Moment hierarchy for a compass–Γ-type model on the stacked triangular lattice, K = (1, 1), Γ = 0.5

Spins 1/2 with Pauli matrices σ = (X, Y, Z) sit on the infinite stacked triangular lattice (identical layers directly above each other). Its 3D cell has two sites (A1, A2), and A1(1,0,0) is A1 shifted by (1,0,0) cells. Each cell's eight bonds form two symmetry classes:
class 1, K₁ = 1: x-bonds A1–A1(1,0,0), A1–A1(0,1,0), A1–A1(1,−1,0), A2–A2(1,0,0), A2–A2(0,1,0), A2–A2(1,−1,0) (in a layer, making sheets)
class 2, K₂ = 1: y-bond A1–A2(0,0,1); z-bond A1–A2 (between layers, making chains)
H = Σ K σᵞᵢσᵞⱼ + Γ Σ (σᵅᵢσᵝⱼ + σᵝᵢσᵅⱼ) counts each bond once, with Γ = 0.5. Here γ is the bond's own axis, and α and β are the other two. Bound the ground-state energy per site, e.

Bounds and proved ranges are rounded outwards (lower ends down, upper ends up). Gaps and percentages come from the printed numbers.

Let k₁, k₂ be the means of ⟨σᵞσᵞ⟩ over each class and g₁, g₂ those of ⟨σᵅσᵝ + σᵝσᵅ⟩ over each class. Then e = 3k₁ + k₂ + 1.5 g₁ + 0.5 g₂. A symmetry that permutes the bonds' axes permutes X, Y and Z with them, by a rotation that includes time reversal if the permutation is odd. One bond is diagonal in Bell states, with levels −1, −1, 0, 2. Term by term, e ≥ −4 × 1 = −4.0000.

Any state bounds e from above. These repeat a unit along the given cell vectors, perhaps with commuting or disjoint gates on top, so that interval arithmetic can evaluate them on the infinite lattice.
optimized unit | repeated by | e ≤
two unentangled spins | (1,0,0) (0,1,0) (0,0,1) | −2 + 10⁻⁶
two spins with 8 commuting gates exp(−iθSᶻSᶻ), one a bond, in local axes | (1,0,0) (0,1,0) (0,0,1) | −2.0548
one 16-site cluster | (3,−2,0) (1,2,0) (0,0,1) | −2.0352
one 16-site cluster joined by two 4-site, two 3-site and one 2-site gate | (3,−2,0) (1,2,0) (0,0,1) | −2.0503

The matrix ⟨P†Q⟩ over any list of operators is positive semidefinite in every state. A ground state averaged over symmetries keeps its energy, so entries can be equated under translations and 48 point operations, and many vanish or coincide by spin symmetries and time reversal. Optimizing over the remaining entries, or moments, is a semidefinite program, whose dual certificate is verified in interval arithmetic. The list is centred on A1, with 1 included, and reach is the sum of an operator's sites' distances from the centre, in bonds. For example, with A1, A1(1,0,0), A2(0,0,1), A2 as sites 0 to 3, the matrix's real part includes
P \ Q | X₀ | X₁ | Y₃ | iZ₀Y₂ | iZ₀Z₁
X₀ | 1 | k₁ | (1/2)g₂ | k₂ | (1/2)g₁
X₁ | k₁ | 1 | ⟨X₁Y₃⟩ | 0 | (1/2)g₁
Y₃ | (1/2)g₂ | ⟨X₁Y₃⟩ | 1 | 0 | 0
iZ₀Y₂ | k₂ | 0 | 0 | 1 | ⟨Z₁Y₂⟩
iZ₀Z₁ | (1/2)g₁ | (1/2)g₁ | 0 | ⟨Z₁Y₂⟩ | 1

rung | operators added (how many) | moments | e ≥ | relative gap to −2.0548 | uncertified k₁, k₂, g₁, g₂ | seconds
1 | X, Y, Z to reach 1 (27); H's own bond strings to reach 1 (24) | 30 | −2.4216 | 18% | −0.28, −0.50, −0.57, −0.44 | <0.1
2 | X, Y, Z to reach 2 (105); H's own bond strings to reach 2 (42) | 133 | −2.2902 | 11% | −0.17, −0.59, −0.70, −0.32 | 0.2
3 | other Pauli strings on bonds to reach 2 (84) | 267 | −2.1167 | 3.0% | −0.12, −0.54, −0.80, −0.06 | 0.6
4 | X, Y, Z to reach 3 (273) | 421 | −2.1006 | 2.2% | −0.10, −0.53, −0.83, −0.04 | 3

Starting from rung 3's −2.1167, each group of operators is either dropped or extended by one shell, and the extensions' gains were used to choose rung 4:
operators | e ≥ if dropped | next reach (how many) | moments | e ≥ if extended
X, Y, Z | −2.1989 | 3 (273) | 421 | −2.1006
H's own bond strings | −2.1440 | 3 (174) | 889 | −2.1120
other Pauli strings on bonds | −2.2902 | not run | – | –
Dropping other Pauli strings on bonds costs most, 0.1735 or 280% of that rung's gap. Of the extensions that were run, that of X, Y, Z gains most, 0.0161 or 26% of that rung's gap.

Rung 4 raises the −4.0000 found by hand to −2.1006, with a separate certificate that isn't printed. So −2.1006 ≤ e ≤ −2.0548, which is 0.0548 to 0.1006 below the unentangled state's −2. Diagonalizing 16 sites with periods (3,−1,0) (1,0,1) (1,−3,0) gives an uncertified −2.0522, which the upper bound rules out for the infinite lattice. Minimizing and maximizing a mean under rung 3 and e ≤ −2.0548 bounds it too.
symmetry-averaged mean | rung 4, uncertified | best trial state | proved range
k₁ | −0.103 | −0.047 | −0.225 to −0.016
k₂ | −0.528 | −0.525 | −0.603 to −0.390
g₁ | −0.828 | −0.926 | not run
g₂ | −0.042 | 0.000 | −0.323 to 0.062

At other values of Γ, rung 3 and a state with commuting gates, its repeating unit and angles chosen afresh for each row, give these bounds, beside the rung's uncertified means:
Γ | e ≥ | e ≤ | relative gap | k₁ | k₂ | g₁ | g₂
−0.1 | −1.5100 | −1.2798 | 18% | −0.33 | −0.48 | 0.09 | 0.23
0.1 | −1.5100 | −1.2879 | 17% | −0.33 | −0.48 | −0.09 | −0.23
0.3 | −1.7053 | −1.5209 | 12% | −0.25 | −0.50 | −0.43 | −0.22
0.7 | −2.6484 | −2.6241 | 0.93% | −0.05 | −0.54 | −0.93 | −0.02
0.9 | −3.2231 | −3.2115 | 0.36% | −0.01 | −0.54 | −0.98 | −0.01
1.3 | −4.4281 | −4.4144 | 0.31% | 0.02 | −0.52 | −1.02 | −0.02